Delsarte–Yudin bounds for 56 particles on the sphere S² with the flat-topped repulsion exp(−(r/0.8)³)

N = 56 classical particles lie on the unit sphere in ℝ³, and r is the chord between two. The energy E sums exp(−(r/0.8)³) over all 1540 pairs, and E₀ is its minimum. Particles may coincide.

Bounds are rounded outwards (lower ones down, upper ones up). Gaps and the slack on the trial come from the printed bounds.

Write exp(−(r/0.8)³) as f(t), with t = x·y = 1 − r²/2. The zonal polynomials of S² are P₁ = t, P₂ = (3t² − 1)/2, P₃ = (5t³ − 3t)/2, P₄ = (35t⁴ − 30t² + 3)/8, P₅ = (63t⁵ − 70t³ + 15t)/8, … By the addition theorem, each structure factor S_k = 1 + (1/28) Σ_pairs P_k(t) is a sum of squares. For h = Σ c_k P_k,
E = 1568 c₀ − 28 h(1) + Σ_pairs (f − h) + 28 Σ_(k≥1) c_k S_k,
so E₀ ≥ 1568 c₀ − 28 h(1) if h ≤ f and c₁, c₂, … ≥ 0. Numerically f = 0.144 + 0.342 P₁ + 0.347 P₂ + 0.212 P₃ + 0.0626 P₄ − 0.0221 P₅ − 0.0400 P₆ − 0.0268 P₇ + … The negative P₅ term rules out h = f.

Linear programs find h, and interval arithmetic proves h ≤ f. The dual optimum (uncertified) gives a particle w partners at each contact point t, and its first negative S_k shows the least degree worth trying next.
degree | t (w) with w ≥ 0.01 | f(t) | lower bound | next S_k ≤ −0.002 (k ≤ 30) | seconds
1 | −0.018 (55) | 0.003 | 5 | S₂ = −26 | 0.04
2 | −1 (13.7), 0.309 (41.3) | 2×10⁻⁷, 0.042 | 48 | S₃ = −29 | 0.07
3 | −0.586 (27.4), 0.547 (27.6) | 2×10⁻⁵, 0.186 | 143.3 | S₄ = −20 | 0.05
4 | −1 (4.4), −0.469 (22.8), 0.426 (23.9), 1 (3.9) | 2×10⁻⁷, 5×10⁻⁵, 0.091, 1 | 170.032 | S₇ = −1.8 | 0.08
7 | −0.994 (4.7), −0.454 (23), 0.438 (23.6), 1 (3.8) | 2×10⁻⁷, 6×10⁻⁵, 0.098, 1 | 170.148 | S₈ = −0.92 | 0.07
9 | −1 (4.7), −0.447 (23.3), 0.447 (23.3), 1 (3.7) | 2×10⁻⁷, 7×10⁻⁵, 0.103, 1 | 170.177 | – | 0.1

The best of 300 descents puts the particles on 12 sites, to within r = 0.02: 8 sites holding 5 and 4 sites holding 4. Between sites t runs from −0.999 to 0.514. Its S_k start 0.018, 0.012, 0.0078, 0.049, 0.66, 24, 0.18. Its verified energy gives 170.177 ≤ E₀ ≤ 170.859. Random positions average 222.44, so the correlation energy (the amount that the upper bound saves) is 51.58. Relative to the correlation energy, the gap is 322% at degree 1, 238% at 2, 53% at 3, 1.6% at 4, 1.4% at 7 and 1.3% at 9.

A short certificate is exactly
h = 0.12636 + 0.3057 P₁ + 0.3138 P₂ + 0.1911 P₃ + 0.0598 P₄ + 0.0032 P₇,
with h ≤ f proved on 25 subintervals. It has h(1) = 0.99996 against f(1) = 1, so E₀ ≥ 170.133. Its slack on the trial is 0.726. From unrounded values, the S_k supply 55.8% of that, including S₁ (21.6%), S₂ (14.8%), S₃ (5.8%), S₄ (11.4%) and S₇ (2.2%). The table shares out the rest, assigning the trial's pairs to the nearest local minimum of f − h.
t | P₁, P₂, P₃, P₄, P₇ | f | h | pairs | share of slack
−0.994 | −0.994, 0.982, −0.964, 0.941, −0.839 | 2×10⁻⁷ | −0.00003 | 130 | 0.6%
−0.455 | −0.455, −0.189, 0.447, −0.214, −0.123 | 0.00006 | 0.00006 | 651 | 12.8%
0.438 | 0.438, −0.212, −0.447, −0.183, 0.081 | 0.09754 | 0.09754 | 655 | 30.2%
1 | 1, 1, 1, 1, 1 | 1.00000 | 0.99996 | 104 | 0.6%

The same h gives E₀ ≥ 0.06318N² − 0.49998N for every N.
N | lower | trial's sites × occupancy | upper
54 | 157.233 | 6×5 + 6×4 | 158.023
55 | 163.62 | 8×5 + 3×4 + 1×3 | 164.88
56 | 170.133 | 8×5 + 4×4 | 170.859
57 | 176.772 | 9×5 + 3×4 | 177.407
58 | 183.538 | 10×5 + 2×4 | 184.066

Must particles come close? If all pairs have r ≥ r₀, h ≤ f is only needed there, and degree 30 gives E ≥ 170.267 for r₀ = 0.02, E ≥ 170.747 for r₀ = 0.05 and E ≥ 172.53 for r₀ = 0.1. The last exceeds the upper bound, so every ground state has a pair with r < 0.1.